Rydberg blockade on a 10-site fragment of the body-centred cubic lattice, at detuning Δ = 0

Among 10 atoms, the blockaded pairs are 1–2, 1–3, 1–4, 2–5, 2–7, 3–6, 3–7, 4–7, 5–8, 5–9, 6–8, 6–10, 7–8, 7–9, 7–10. No such pair may be doubly excited. In units of half the Rabi frequency, H = −Σ σˣᵢ − Δk on the allowed configurations, where k counts excited atoms and Δ = 0. Bound the lowest energy E₀.

Bounds, including those on Hψ/ψ, ⟨k⟩ and the cliques' levels, are rounded outwards (lower ones down, upper ones up). Widths come from the printed bounds.

Keeping the blockade only inside the cliques {1,4}, {2,5}, {3}, {6,10}, {7,8}, {9} enlarges the space, which can only lower the energy. Each clique is then a superatom whose drive grows as √size, with lowest level −√2 > −1.415 and −√1 = −1, so E₀ ≥ −4×1.415 − 2×1 = −7.66.

Off-diagonal elements are ≤ 0, so E₀ ≥ min Hψ/ψ for any ψ > 0 (Barta). The N(k) configurations with k excitations leave at most F(k) atoms free to be excited. Take ψ = 0.77ᵏ. Then Hψ/ψ (last column) is lowest for an excited set that leaves the most free:
k | N | such a set | its free atoms | F | −k/0.77 − 0.77F ≥
0 | 1 | {} | {1…10} | 10 | −7.7
1 | 10 | {4} | {2,3,5,6,8,9,10} | 7 | −6.69
2 | 30 | {2,4} | {3,6,8,9,10} | 5 | −6.45
3 | 36 | {2,4,9} | {3,6,8,10} | 4 | −6.98
4 | 19 | {2,3,4,8} | {9,10} | 2 | −6.74
5 | 6 | {2,3,4,8,9} | {10} | 1 | −7.27
6 | 1 | {2,3,4,8,9,10} | {} | 0 | −7.8
So this ψ gives E₀ ≥ −7.80. From above, ψ = 0.75ᵏ weights the rows by N×0.5625ᵏ ≈ 1, 5.63, 9.49, 6.41, 1.90, 0.338, 0.0317. The unrounded weights give ⟨k⟩ ≥ 2.150, so E₀ ≤ −(2/0.75)⟨k⟩ ≤ −5.73.

Now let ψ be any function of k. Barta gives E₀ ≥ −6.78 if every ratio r(k) = ψ(k+1)/ψ(k) has F(k)r(k) ≤ 6.78 − k/r(k−1). Rounding each down:
  r(0) = 6.78/10 → 0.678
  r(1) = (6.78 − 1/0.678)/7 → 0.757
  r(2) = (6.78 − 2/0.757)/5 → 0.827
  r(3) = (6.78 − 3/0.827)/4 → 0.788
  r(4) = (6.78 − 4/0.788)/2 → 0.851
  r(5) = (6.78 − 5/0.851)/1 → 0.904
and finally 6.78 − 6/0.904 ≈ 0.14 ≥ 0. This is a tridiagonal eigenproblem with squared off-diagonals (k+1)F(k) = 10, 14, 15, 16, 10, 6. Rayleigh's upper bound replaces F(k) by its mean (k+1)N(k+1)/N(k), giving 10, 2²×30/10 ≈ 12.0, 3²×36/30 ≈ 10.8, 4²×19/36 ≈ 8.44, 5²×6/19 ≈ 7.89, 6²×1/6 ≈ 6.00.

Or each excited atom brings its own factor:
atoms | neighbours | factor | true occupation ≈
4, 9, 10 | 4: {1,7} | 0.83 | 0.45
1, 5, 6 | 1: {2,3,4} | 0.55 | 0.02
2, 3, 8 | 2: {1,5,7} | 0.83 | 0.42
7 | 7: {2,3,4,8,9,10} | 0.55 | 0.004
Of the 103 configurations, none is worse than the first of these three:
  {1,5,6,7} excited, none free: −4/0.55 ≥ −7.273
  {2,3,4,8,9,10} excited, none free: −6/0.83 ≥ −7.229
  none excited, all free: −4×0.55 − 6×0.83 ≥ −7.180
So E₀ ≥ −7.273, against −7.80 with one factor.

Barta's and Rayleigh's bounds, each optimized separately, with parameters counted after symmetry and widths relative to the 6.1627 that driving provably gains:
  ψ(k), from the two tridiagonal eigenvalues (6 parameters): [−6.7768, −5.8046], 16%
  a factor per excited atom (4 parameters): [−7.2112, −6.1520], 17%
  × a function of k (9 parameters): [−6.5171, −6.1568], 5.8%
  × a factor per free atom (13 parameters): [−6.2058, −6.1624], 0.70%
  × second-neighbour pair factors (18 parameters): [−6.1679, −6.1627], 0.084%
  eigenvector (all 103 configurations): [−6.1628, −6.1627]

Elsewhere ψ(k) gives [−2.17, −2.08] at Δ = −4, [−14.61, −14.24] at Δ = 2 and [−120.30, −120.29] at Δ = 20. For large Δ the ends approach −6Δ − 6/Δ and −6Δ − 6.00/Δ.